A Lovász matrix for the Majorana–Hubbard model on a triangle with three tails

The γᵢ are Hermitian, with γᵢγⱼ + γⱼγᵢ = 2δᵢⱼ, and act on 8 states, of both fermion parities. A string is a Hermitian product such as iγ₁γ₂, and squares to 1. Enclose the lowest eigenvalue E₀ of
  (a) H = −2iγ₁γ₂ − 2iγ₁γ₃ + iγ₁γ₄ − 2iγ₂γ₃ + iγ₂γ₅ + iγ₃γ₆ + 2γ₁γ₂γ₃γ₅
  (b) H = 2iγ₁γ₂ + 2iγ₁γ₃ + iγ₁γ₄ + 2iγ₂γ₃ + iγ₂γ₅ + iγ₃γ₆ − γ₁γ₂γ₃γ₅

Bounds are rounded outwards (lower ones down, upper ones up). Percentages come from the rounded numbers as printed.

(a) These terms anticommute:
  iγ₁γ₂ with iγ₁γ₃, iγ₁γ₄, iγ₂γ₃, iγ₂γ₅
  iγ₁γ₃ with iγ₁γ₄, iγ₂γ₃, iγ₃γ₆
  iγ₁γ₄ with γ₁γ₂γ₃γ₅
  iγ₂γ₃ with iγ₂γ₅, iγ₃γ₆
  iγ₃γ₆ with γ₁γ₂γ₃γ₅
On any set of mutually anticommuting strings P, Σ⟨P⟩² ≤ 1, because the operator Σ⟨P⟩P has the mean Σ⟨P⟩² and squares to that same number. These inequalities can be added with weights. The weighted sets
  4 × {iγ₁γ₂, iγ₁γ₃, iγ₂γ₃}
  2 × {iγ₁γ₂, iγ₁γ₃, iγ₁γ₄}
  4 × {iγ₁γ₂, iγ₂γ₃, iγ₂γ₅}
  3 × {iγ₁γ₄, γ₁γ₂γ₃γ₅}
  2 × {iγ₁γ₃, iγ₂γ₃, iγ₃γ₆}
  3 × {iγ₃γ₆, γ₁γ₂γ₃γ₅}
add up to 10⟨iγ₁γ₂⟩² + 8⟨iγ₁γ₃⟩² + 5⟨iγ₁γ₄⟩² + 10⟨iγ₂γ₃⟩² + 4⟨iγ₂γ₅⟩² + 5⟨iγ₃γ₆⟩² + 6⟨γ₁γ₂γ₃γ₅⟩² ≤ 18. By Cauchy–Schwarz, with each squared coupling divided by its coefficient in that sum,
  ⟨H⟩² ≤ 18·(4/10 + 4/8 + 1/5 + 4/10 + 1/4 + 1/5 + 4/6) = 471/10,
so E₀ ≥ −6.8630.

The strings iγ₁γ₄, iγ₁γ₂, iγ₂γ₃, iγ₃γ₆, γ₁γ₂γ₃γ₅ form an odd cycle in which only neighbours anticommute, so such sets need not be optimal. Write H = Σ hₖPₖ, in the order of H's terms. For a real symmetric N ⪰ 0, the operator Σ NₖₗPₖPₗ is a sum of squares, and the entries of anticommuting pairs drop out of it. With Nₖₗ = −5hₖhₗ for commuting pairs, take N =
  [14, 9, 0, 8, −7, 10, 20]
  [9, 26, 2, 9, 10, 2, 20]
  [0, 2, 11, 10, −5, −5, 9]
  [8, 9, 10, 14, −7, 1, 20]
  [−7, 10, −5, −7, 19, −5, −10]
  [10, 2, −5, 1, −5, 11, 9]
  [20, 20, 9, 20, −10, 9, 38]
It is positive semidefinite, since
  xᵀNx = (1/11)(2x₂ + 11x₃ + 10x₄ − 5x₅ − 5x₆ + 9x₇)² + (1/14)(14x₁ + 9x₂ + 8x₄ − 7x₅ + 10x₆ + 20x₇)² + (1/2002)(157x₂ + 26x₄ + 119x₅ − 13x₆ + 30x₇)² + (1/6)(−5x₂ − 3x₅ + 3x₆ − 2x₇)² + (1/1443)(58x₂ + 51x₅ + 37x₇)² + (1/5698)(77x₂ + 113x₅)² + (47/77)x₅².
All cross terms cancel in 5H² + Σ NₖₗPₖPₗ = 5·19 + 133. So H² ≤ 228/5 and E₀ ≥ −6.7528.

For an upper bound, start from the uniform mixture with iγ₁γ₂ = iγ₃γ₅ = 1. With c = cos θ and s = sin θ, U = exp(iθG/2) has U†PU = cP + i·sPG if P anticommutes with G. Apply U in turn for
  G = iγ₂γ₃, c₁ = 3/5, s₁ = 4/5
  G = iγ₁γ₃, c₂ = 21/29, s₂ = −20/29
  G = γ₁γ₂γ₅γ₆, c₃ = 40/41, s₃ = 9/41
  G = γ₂γ₃γ₄γ₅, c₄ = 40/41, s₄ = −9/41
Only products of the fixed strings have nonzero means in the starting state, so ⟨iγ₁γ₂⟩ = c₁c₂c₄ = 504/1189, ⟨iγ₁γ₃⟩ = s₁c₃c₄ = 1280/1681, ⟨iγ₁γ₄⟩ = c₃s₄ = −360/1681, ⟨iγ₂γ₃⟩ = −c₁s₂c₃ = 480/1189, ⟨iγ₂γ₅⟩ = −s₁ = −4/5, ⟨iγ₃γ₆⟩ = −s₃c₄ = −360/1681, ⟨γ₁γ₂γ₃γ₅⟩ = −c₃c₄ = −1600/1681. This gives ⟨H⟩ = −2·(504/1189) − 2·(1280/1681) − 360/1681 − 2·(480/1189) − 4/5 − 360/1681 + 2·(−1600/1681) ≤ −6.3100.

Hence −6.7528 ≤ E₀ ≤ −6.3100, a gap of 7.0% of the trial energy's depth below the spectrum's mean (at 0). Numerically (uncertified) E₀ ≈ −6.5340, so the upper bound has 51% of the slack.

(b) The weighted sets
  1 × {iγ₁γ₂, iγ₁γ₃, iγ₂γ₃}
  2 × {iγ₁γ₂, iγ₁γ₃, iγ₁γ₄}
  3 × {iγ₁γ₂, iγ₂γ₃, iγ₂γ₅}
  1 × {iγ₁γ₄, γ₁γ₂γ₃γ₅}
  2 × {iγ₁γ₃, iγ₂γ₃, iγ₃γ₆}
  1 × {iγ₃γ₆, γ₁γ₂γ₃γ₅}
add up to 6⟨iγ₁γ₂⟩² + 5⟨iγ₁γ₃⟩² + 3⟨iγ₁γ₄⟩² + 6⟨iγ₂γ₃⟩² + 3⟨iγ₂γ₅⟩² + 3⟨iγ₃γ₆⟩² + 2⟨γ₁γ₂γ₃γ₅⟩² ≤ 10. By Cauchy–Schwarz,
  ⟨H⟩² ≤ 10·(4/6 + 4/5 + 1/3 + 4/6 + 1/3 + 1/3 + 1/2) = 109/3,
so E₀ ≥ −6.0278.

With Nₖₗ = −5hₖhₗ for commuting pairs, take N =
  [11, 3, 2, 2, 5, −10, 10]
  [3, 18, 0, 3, −10, 0, 10]
  [2, 0, 11, −10, −5, −5, −6]
  [2, 3, −10, 11, 5, 2, 10]
  [5, −10, −5, 5, 15, −5, 5]
  [−10, 0, −5, 2, −5, 11, −6]
  [10, 10, −6, 10, 5, −6, 18]
It is positive semidefinite, since
  xᵀNx = (1/18)(3x₁ + 18x₂ + 3x₄ − 10x₅ + 10x₇)² + (1/11)(2x₁ + 11x₃ − 10x₄ − 5x₅ − 5x₆ − 6x₇)² + (1/66)(−25x₁ − 7x₄ − 20x₅ + 24x₆ − 24x₇)² + (5/18)(2x₅ + x₇)² + (1/6)(2x₁ + 2x₄ + x₇)².
All cross terms cancel in 5H² + Σ NₖₗPₖPₗ = 5·16 + 95. So H² ≤ 35 and E₀ ≥ −√35 ≥ −5.9161.

For an upper bound, start from the uniform mixture with iγ₂γ₃ = −1, iγ₁γ₅ = 1. Apply U in turn for
  G = iγ₁γ₂, c₁ = 3/5, s₁ = −4/5
  G = iγ₁γ₃, c₂ = 21/29, s₂ = 20/29
  G = γ₂γ₃γ₄γ₅, c₃ = 24/25, s₃ = 7/25
  G = γ₁γ₂γ₅γ₆, c₄ = 24/25, s₄ = −7/25
Then ⟨iγ₁γ₂⟩ = −c₁s₂c₃ = −288/725, ⟨iγ₁γ₃⟩ = s₁c₃c₄ = −2304/3125, ⟨iγ₁γ₄⟩ = −s₃c₄ = −168/625, ⟨iγ₂γ₃⟩ = −c₁c₂c₄ = −1512/3625, ⟨iγ₂γ₅⟩ = s₁ = −4/5, ⟨iγ₃γ₆⟩ = c₃s₄ = −168/625, ⟨γ₁γ₂γ₃γ₅⟩ = c₃c₄ = 576/625. This gives ⟨H⟩ = 2·(−288/725) + 2·(−2304/3125) − 168/625 + 2·(−1512/3625) − 4/5 − 168/625 − 576/625 ≤ −5.3624.

Hence −5.9161 ≤ E₀ ≤ −5.3624, a gap of 10% of the trial energy's depth below the spectrum's mean (at 0). Numerically E₀ ≈ −5.6796, so the upper bound has 57% of the slack.